Spin conditions in density-matrix bounds: SiO⁻, (9e, 7o)

The bond length is set to 1.59 Å. H is the Coulomb Hamiltonian of 9 electrons in the 7 natural orbitals of a ²B₂ CASSCF/cc-pVDZ solution, with 7 inner orbitals (5 a₁, 1 b₁, 1 b₂) kept full. This finite model is defined by its integrals in double precision, and its lower bounds say nothing about the continuum.

Orbitals (C2v labels; main atomic weights):
1 (a₁): σ on Si; Si 3s 85%, Si 3p 10%
2 (b₂): π; O 2p 79%, Si 3p 20%
3 (a₁): σ; O 2p 72%, Si 3p 22%
4 (b₁): π; O 2p 76%, Si 3p 23%
5 (b₂): π*; Si 3p 76%, O 2p 19%
6 (b₁): π*; Si 3p 66%, O 2p 23%, non-valence 11%
7 (a₁): σ*; Si 3p 47%, O 2p 13%, non-valence 19%

The determinant Φ with occupations |2222100⟩ and unpaired spins up lies at −363.7441 hartree. E is H's lowest doublet eigenvalue, in millihartree (mEh) from there, and −E will be called the correlation energy. How much does each way of imposing the spin tighten the lower bound, and can the bounds order the doublet and the quartet of this H?

Energy bounds are rounded outwards (lower ones down, upper ones up). The gaps and percentages that follow come from the printed numbers.

⟨H⟩ is linear in the one- and two-electron density matrices (the moments), so its minimum under conditions that every state obeys is a lower bound, here certified in interval arithmetic. The minimizing moments are called the optimum. With annihilators a, occupations n = a†a and their total N, ⟨B†B⟩ ≥ 0 for any linear combination B of monomials aa (D), a†a† (Q) or a†a (G). For aaa (T1) or a†aa (T2), the three-electron terms cancel in ⟨B†B + BB†⟩ ≥ 0. T2′ is ⟨B†B + CC†⟩ ≥ 0, where C is of type a†aa and B adds single annihilators to it.

Full CI (124 ²B₂ functions) gives a state Ψ with the leading weights |2222100⟩ 0.945, |2220120⟩ 0.018, |2211111⟩ 0.012, |2121210⟩ 0.011, |2202102⟩ 0.0049, |2112201⟩ 0.0038 and occupations 1.997, 1.982, 1.972, 1.936, 1.017, 0.067, 0.029. Ψ proves E ≤ −84.917 and is numerically exact, so a lower bound's gap to that is its own slack. The lowest quartet (⁴B₂, led by |2221110⟩ 0.967, |2121210⟩ 0.014) is at most 190.663 and the lowest sextet (⁶A₁, led by |2121111⟩ 0.997, |2111112⟩ 0.0016) is at most 822.8.

With only ⟨X(N − 9)⟩ = 0, for X = 1 or a†a, every spin is admitted. ⟨X(S_z − 1/2)⟩ = 0 admits every S ≥ 1/2. ⟨S²⟩ = 3/4 can also be put on spin-averaged moments. One can also fix ⟨S²⟩ together with any S_z of the doublet. In the top component, S_z = 1/2, which is Ψ's and has 5 ↑ and 4 ↓ electrons, ⟨S₋S₊⟩ = 3/4 − 1/2×3/2 = 0, so ⟨XS₊⟩ = 0 as well.

Lower bounds on E, with gaps over the correlation energy (– was not run):
imposed | moments | DQG | DQG+T1 | DQG+T1+T2′ | seconds | ⟨S²⟩ at DQG
no spin | 209 | −91.97 (8.3%) | −89.67 (5.6%) | −85.476 (0.66%) | 0.2/0.4/1.7 | 0.75
S², averaged | 209 | −91.97 (8.3%) | −89.64 (5.6%) | −85.476 (0.66%) | 0.2/0.4/1.7 | 0.75
S_z = 1/2 alone | 503 | −89.78 (5.7%) | −87.93 (3.5%) | – | 0.7/1.3 | 0.75
S², S_z = 1/2, S₊ | 503 | −89.57 (5.5%) | −87.85 (3.5%) | −85.254 (0.40%) | 0.7/1.3/6.9 | 0.75

The top component closes 34% of the averaged DQG gap. In a true doublet, the projection theorem gives that component's n↑, n↓ = n/2 ± 2/3 ⟨s·S⟩ for an orbital with occupation n and spin s. At the DQG optima (uncertified):
orbital | n↑, n↓ in Ψ | top component | averaged n | averaged ⟨s·S⟩ | implied n↑, n↓
1 | 0.999, 0.998 | 0.997, 0.996 | 1.992 | 0.000 | 0.996, 0.996
2 | 0.999, 0.983 | 0.998, 0.980 | 1.979 | 0.008 | 0.995, 0.984
3 | 0.986, 0.986 | 0.985, 0.984 | 1.968 | 0.007 | 0.989, 0.979
4 | 0.967, 0.969 | 0.964, 0.966 | 1.927 | 0.007 | 0.968, 0.959
5 | 1.000, 0.017 | 0.999, 0.022 | 1.024 | 0.737 | 1.003, 0.021
6 | 0.035, 0.032 | 0.041, 0.035 | 0.078 | −0.002 | 0.038, 0.040
7 | 0.015, 0.014 | 0.016, 0.016 | 0.032 | −0.008 | 0.011, 0.021
No doublet has n₅↑ = 1.003.

Even in the top component, the DQG optimum violates T1, for example on orbitals 1 [σ on Si], 2, 4 [π] and 5, 6 [π*]. Take B₁ = a₄↓a₂↓a₁↓ and B₂ = a₆↓a₅↓a₁↓ (braces are anticommutators).
rounded mean of | Ψ | DQG
{B₁†, B₁} = n₁↓n₂↓n₄↓ + (1−n₁↓)(1−n₂↓)(1−n₄↓) = 1 − n₁↓ − n₂↓ − n₄↓ + n₁↓n₂↓ + n₁↓n₄↓ + n₂↓n₄↓ | 0.9560 | 0.9529
{B₂†, B₂} = n₁↓n₅↓n₆↓ + (1−n₁↓)(1−n₅↓)(1−n₆↓) | 0.0056 | 0.0041
{B₁†, B₂} = [n₁↓ + (1−n₁↓)]a†₂↓a†₄↓a₆↓a₅↓ = a†₂↓a†₄↓a₆↓a₅↓ | −0.0645 | −0.0720
In the last column the cross term's size exceeds the Cauchy–Schwarz limit √(0.9529×0.0041) = 0.0625. For B = B₁ + 11B₂, ⟨B†B + BB†⟩ = 0.9529 + 121×0.0041 − 22×0.0720 = −0.1350, against 0.2146 in Ψ. Alone, this 2×2 block gives E ≥ −89.53, closing 0.9% of the gap.

There too, the DQG optimum violates T2, for example on orbitals 3 [σ], 6 [π*] and 7 [σ*]. Take B₁ = a†₆↑a₇↓a₃↑ and B₂ = a†₆↓a₇↓a₃↓.
rounded mean of | Ψ | DQG
{B₁†, B₁} = n₃↑(1−n₆↑)n₇↓ + (1−n₃↑)n₆↑(1−n₇↓) = n₆↑ − n₃↑n₆↑ + n₃↑n₇↓ − n₆↑n₇↓ | 0.0065 | 0.0049
{B₂†, B₂} = n₃↓(1−n₆↓)n₇↓ + (1−n₃↓)n₆↓(1−n₇↓) | 0.0017 | −0.0005
{B₁†, B₂} = −[n₇↓ + (1−n₇↓)]a†₃↑a†₆↓a₆↑a₃↓ = −a†₃↑a†₆↓a₆↑a₃↓ | −0.0015 | −0.0035
The last column's −0.0005 for B₂ is already impossible, and the cross term makes it worse. For B = B₁ + 2B₂, ⟨B†B + BB†⟩ = 0.0049 − 4×0.0005 − 4×0.0035 = −0.0111, against 0.0073 in Ψ. Alone, this 2×2 block gives E ≥ −89.48, closing 1.9% of the gap.

With averaged moments, the DQG optimum violates T1, for example on orbitals 4 [π] and 5, 6 [π*]. Take B₁ = a₆↑a₅↑a₄↓ and B₂ = a₆↑a₅↓a₄↑.
rounded mean of | averaged Ψ | DQG
{B₁†, B₁} = n₄↓n₅↑n₆↑ + (1−n₄↓)(1−n₅↑)(1−n₆↑) = 1 − n₄↓ − n₅↑ − n₆↑ + n₄↓n₅↑ + n₄↓n₆↑ + n₅↑n₆↑ | 0.0121 | 0.0074
{B₂†, B₂} = n₄↑n₅↓n₆↑ + (1−n₄↑)(1−n₅↓)(1−n₆↑) | 0.0015 | 0.0001
{B₁†, B₂} = [n₆↑ + (1−n₆↑)]a†₄↓a†₅↑a₅↓a₄↑ = a†₄↓a†₅↑a₅↓a₄↑ | 0.0000 | 0.0063
In the last column the cross term's size exceeds the Cauchy–Schwarz limit √(0.0074×0.0001) = 0.0009. For B = B₁ − B₂, ⟨B†B + BB†⟩ = 0.0074 + 0.0001 − 2×0.0063 = −0.0051, against 0.0136 in the averaged Ψ.

The quartet is bounded with averaged moments and ⟨S²⟩ = 15/4. With the top component's bounds and the two trial energies, that encloses its height above the doublet.
conditions | quartet ≥ | at least | at most
DQG | 173.61 | 173.61 − (−84.917) = 258.527 | 190.663 − (−89.57) = 280.233
DQG+T1 | 181.22 | 181.22 − (−84.917) = 266.137 | 190.663 − (−87.85) = 278.513
DQG+T1+T2′ | 186.96 | 186.96 − (−84.917) = 271.877 | 190.663 − (−85.254) = 275.917
DQG proves that the doublet is the lower of the two in these orbitals, and the last rung pins the splitting to a width of 4.040, or 1.5% of the trial energies' difference.